The saturation field of the spin-1 XXZ bond-alternating chain with single-ion anisotropy and biquadratic exchange

Each cell n ∈ ℤ has spins aₙ and bₙ of length 1 (ħ = 1), and

H = H₀ − h Sᶻ_total, with H₀ = Σₙ [aˣₙbˣₙ + aʸₙbʸₙ + 1.5 aᶻₙbᶻₙ + 0.25 (bˣₙaˣₙ₊₁ + bʸₙaʸₙ₊₁) + 0.375 bᶻₙaᶻₙ₊₁ + 0.5 [(aᶻₙ)² + (bᶻₙ)²] − (aₙ·bₙ)²].

Bracket h_sat, the least h at which the polarized state is a ground state.

Bounds and percentage ranges are rounded outwards (lower ends down, upper ends up). Excesses come from the printed numbers.

The polarized state has ⟨H₀⟩ = 1.5 × 1 + 0.375 × 1 + 2 × 0.5 × 1 − 1 = 1.875 per cell. A magnon (one spin lowered by a step) of momentum k costs an eigenvalue of h + T, where the Hermitian matrix T has

T_aa = −2.375, T_bb = −2.375, T_ab = 1 + 0.25 e^(−ik).

With u = cos k, det(h + T) = h² − 4.75h − 0.5u + 293/64. This is (h − 3.625)(h − 1.125) at k = 0 and (h − 3.125)(h − 1.625) at k = π. Over all k, the largest root in h occurs at k = 0. Below it a magnon lowers the energy, so h_sat ≥ h₁ = 3.625, where det(h + T) = −0.5(u − 1).

N magnons that change H₀ by E prove h_sat ≥ −E/N. A site named twice is lowered twice. On Bloch sums of the magnon pairs a₁a₁, a₁b₁, b₁b₁ and b₁a₂ with momentum 0, H₀ changes by [[−4.75, 2, −1, 0.25], [2, −4.25, 2, 0], [−1, 2, −4.75, 0.25], [0.25, 0, 0.25, −4.375]], with lowest level at most −7.9481, so h_sat ≥ 3.9740, above h₁. Each row below limits the span from the first magnon to the last, in sites ordered a₁, b₁, a₂, …, which cramps the larger N.

N | greatest span | states | momentum | mean span | h_sat ≥ | above h₁?
2 | 48 | 98 | 0 | 0.5 | 4.0003 | yes
3 | 24 | 648 | 0 | 10.9 | 3.8734 | yes
4 | 12 | 860 | 0 | 7.2 | 3.9974 | yes
5 | 8 | 756 | 0 | 6.4 | 3.8841 | yes
6 | 6 | 432 | 0 | 4.5 | 3.8568 | yes

The two magnons favour a₁b₁ (36%), a₁a₁ (30%) and b₁b₁ (30%), with the rest spread over other configurations.

From above, H is the sum of the translates of

K = aˣ₁bˣ₁ + aʸ₁bʸ₁ + (3/2) aᶻ₁bᶻ₁ + (1/4) [bˣ₁aˣ₂ + bʸ₁aʸ₂ + (aᶻ₁)² + (aᶻ₂)²] + (3/8) bᶻ₁aᶻ₂ + (1/2) (bᶻ₁)² − (a₁·b₁)² − h[(1/2) (aᶻ₁ + aᶻ₂) + bᶻ₁],

whose polarized state lies below all its states with 1, 2, 3 and 4 magnons beyond h ≈ 4.472, 5.512, 4.179 and 3.218 respectively (no larger number needs more than the highest of these), so h_sat ≤ 5.512. Longer runs of sites, and added terms that cancel between translates, give these upper bounds:

best cluster tried of each length | equal shares | best terms added | excess over 4.0003 | time
a₁b₁a₂ | 5.512 | 4.029 | 0.72% | 0.08 s
a₁…b₂ | 4.089 | 4.022 | 0.54% | 0.08 s
a₁…a₃ | 4.978 | 4.0060 | 0.14% | 0.2 s
a₁…b₃ | 4.199 | 4.0041 | 0.095% | 0.8 s

So 4.0003 ≤ h_sat ≤ 4.0041, which exceeds h₁ by 10.3 to 10.5%. The lower bound comes from the row with N = 2 and greatest span 48, and the upper from the row a₁…b₃, by separate certificates that are not printed.

With coupling g on (aₙ·bₙ)², and 2, 3 and 4 magnons kept within spans of only 32, 16 and 10 sites, which can understate or hide their binding:

g | h₁ | reached at | from 2 to 4 magnons | best upper bound on a₁…b₃
−0.25 | 3.625 | k = 0 | not needed | 3.6251
−0.5 | 3.625 | k = 0 | not needed | 3.6251
−1.5 | 3.625 | k = 0 | 4.7309 (N = 2) | 4.7316
−2 | 3.625 | k = 0 | 5.4742 (N = 2) | 5.4745
−3 | 3.625 | k = 0 | 6.9685 (N = 2) | 6.9686